When does the finite-range well r²(1 − r⁶)² first bind in the s wave? Pointwise and averaged bounds

Take H = −∇² − g v(r) (ħ = 1, mass ½) in the continuum in three dimensions, with v(r) = r²(1 − r⁶)² for r < 1 and v = 0 beyond. Bound states with ℓ = 0 appear at g = g₁, g₂, …. Write the radial function at zero energy as f, and bound g₁ by iterating from f₀ = 1. Compare the start 1 − r⁴/5, and the case of ℓ = 1.

Bounds are rounded outwards (lower ones down, upper ones up), and Temple's parameter ρ is rounded down. Errors and gaps come from the printed numbers.

Let h = Gf be the bounded solution of −h″ − 2h′/r = v f on r ≤ 1 with h′(1) = −h(1), which joins on to the radial function 1/r outside. G has a positive kernel and eigenvalues 1/gⱼ, so g₁ lies between the extremes of f/Gf for any positive f (Collatz–Wielandt). Put fₙ₊₁ = Gfₙ.

v f₀ = r² − 2r⁸ + r¹⁴
f₁ = 9/80 − r⁴/20 + r¹⁰/55 − r¹⁶/272
f₀/f₁ has its minimum 1/(9/80) = 80/9 ≈ 8.8889 at r = 0, and has its maximum 1/(72/935) = 935/72 ≈ 12.986 at r = 1. Indeed f₀ − (80/9)f₁ = r⁴(748 − 272r⁶ + 55r¹²)/1683 ≥ 0.
v f₁ = 9r²/80 − r⁶/20 − 9r⁸/40 + 13r¹²/110 + 9r¹⁴/80 − 1347r¹⁸/14960 + 191r²⁴/7480 − r³⁰/272
f₂ = 2442393/217817600 − 9r⁴/1600 + r⁸/1440 + 9r¹⁰/4400 − 13r¹⁴/23100 − 9r¹⁶/21760 + 449r²⁰/2094400 − 191r²⁶/5250960 + r³²/287232
f₁/f₂ has its minimum (9/80)/(2442393/217817600) = 2722720/271377 ≈ 10.033 at r = 0, and has its maximum (72/935)/(6656/883575) = 8505/832 ≈ 10.222 at r = 1. Then f₃ is found in the same way, but not written out.

G is symmetric, so aᵢ₊ⱼ = ∫₀¹ r² v fᵢ fⱼ dr depends only on i + j, and each aₖ/aₖ₊₁ is a Rayleigh quotient above g₁.
a₀ = 1/5 − 2/11 + 1/17 = 72/935 ≈ 0.07700535
a₁ = 9/400 − 1/180 − 9/440 + 13/1650 + 9/1360 − 449/104720 + 191/201960 − 1/8976 = 6656/883575 ≈ 0.007533033, a₀/a₁ = 8505/832 ≈ 10.22236
a₂ ≈ 0.0007421636, a₁/a₂ ≈ 10.15010
a₃ ≈ 0.00007314965, a₂/a₃ ≈ 10.14583
a₄ ≈ 7.210028×10⁻⁶, a₃/a₄ ≈ 10.14554

Temple's inequality needs a number ρ ≤ g₂. Here Tr G = ∫₀¹ r v dr = 9/80 = 0.1125, so g₁ ≤ a₁/a₂ ≤ 10.16 gives g₂ ≥ 1/(9/80 − 1/10.16) ≥ 71. With ρ = 71, g₁ ≥ (ρaₖ₊₁ − aₖ)/(ρaₖ₊₂ − aₖ₊₁) if the numerator is positive, and k = 0 gives about 0.457840/0.0451606. The row for fₙ gives the extremes of fₙ₋₁/fₙ, and then Temple's lower and Rayleigh's upper bound from the unrounded moments up to a₂ₙ, each pair with its relative gap.

iterate | least ratio | greatest | gap/g₁ | Temple | Rayleigh | gap/g₁
f₁ | 8.8 | 13.0 | 41% | 10.1380 | 10.1501 | 0.12%
f₂ | 10.03 | 10.223 | 1.9% | 10.145495 | 10.145543 | 0.00047%
f₃ | 10.1368 | 10.1501 | 0.13% | 10.14552193 | 10.14552216 | 2.3×10⁻⁶%

A validated node count gives 10.14552205 < g₁ < 10.14552206, and g₂ ≈ 146.5. Measured from the middle of that interval, the last step divided the least ratio's error by 13 and Rayleigh's by 200. Knowing g₂ ≥ 146 would raise Temple's bound at f₂ to 10.14552168, and cut its error from 0.00027% to 3.7×10⁻⁶%.

Starting instead from f₀ = 1 − r⁴/5:
v f₀ = r² − r⁶/5 − 2r⁸ + 2r¹²/5 + r¹⁴ − r¹⁸/5
f₁ = 297/2800 − r⁴/20 + r⁸/360 + r¹⁰/55 − r¹⁴/525 − r¹⁶/272 + r²⁰/2100
f₀/f₁ has its minimum 1/(297/2800) = 2800/297 ≈ 9.4276 at r = 0, and has its maximum (4/5)/(21184/294525) = 58905/5296 ≈ 11.123 at r = 1. Indeed f₀ − (2800/297)f₁ = r⁴(678249 − 65450r⁴ − 428400r⁶ + 44880r¹⁰ + 86625r¹² − 11220r¹⁶)/2499255 ≥ 0. Then f₂ is found in the same way, but not written out.
a₀ = 1/5 − 2/45 − 2/11 + 1/325 + 4/75 + 1/17 − 2/475 − 2/105 + 1/625 ≈ 0.06731301
a₁ ≈ 0.006621642, a₀/a₁ ≈ 10.16561
a₂ ≈ 0.0006525844, a₁/a₂ ≈ 10.14680
So a₁/a₂ gives g₁ ≤ 10.1468, an error of 0.013% instead of 0.045%, and f₁/f₂ lies between 10.083 and 10.185, a gap of 1.0% instead of 1.9%.

For ℓ = 1, the radial function is r f, −h″ − 4h′/r = v f with h′(1) = −3h(1), and aᵢ₊ⱼ = ∫₀¹ r⁴ v fᵢ fⱼ dr. From f₀ = 1:
v f₀ = r² − 2r⁸ + r¹⁴
f₁ = 3/80 − r⁴/28 + r¹⁰/65 − r¹⁶/304
f₀/f₁ has its minimum 1/(3/80) = 80/3 ≈ 26.667 at r = 0, and has its maximum 1/(24/1729) = 1729/24 ≈ 72.042 at r = 1. Indeed f₀ − (80/3)f₁ = r⁴(4940 − 2128r⁶ + 455r¹²)/5187 ≥ 0. Then f₂ is found in the same way, but not written out.
a₀ = 1/7 − 2/13 + 1/19 = 72/1729 ≈ 0.04164257
a₁ = 3/560 − 1/308 − 3/520 + 79/15470 + 3/1520 − 9651/3181360 + 217/286520 − 1/10640 ≈ 0.00105127210, a₀/a₁ = 623645/15744 ≈ 39.61160
a₂ ≈ 0.0000277150724, a₁/a₂ ≈ 37.93142
a₃ ≈ 7.35189330×10⁻⁷, a₂/a₃ ≈ 37.69787
a₄ ≈ 1.95219296×10⁻⁸, a₃/a₄ ≈ 37.65967
Tr G = 3/80 = 0.0375 and g₁ ≤ a₁/a₂ ≤ 37.94 allow ρ = 89.7. Temple's quotient at f₂ is about 0.00003823141/(1.015928×10⁻⁶), so the moments give 37.632 ≤ g₁ ≤ 37.6597, while f₁/f₂ lies between 35.0 and 39.7. These gaps are 0.074% and 12% of the node count's g₁ ≈ 37.65.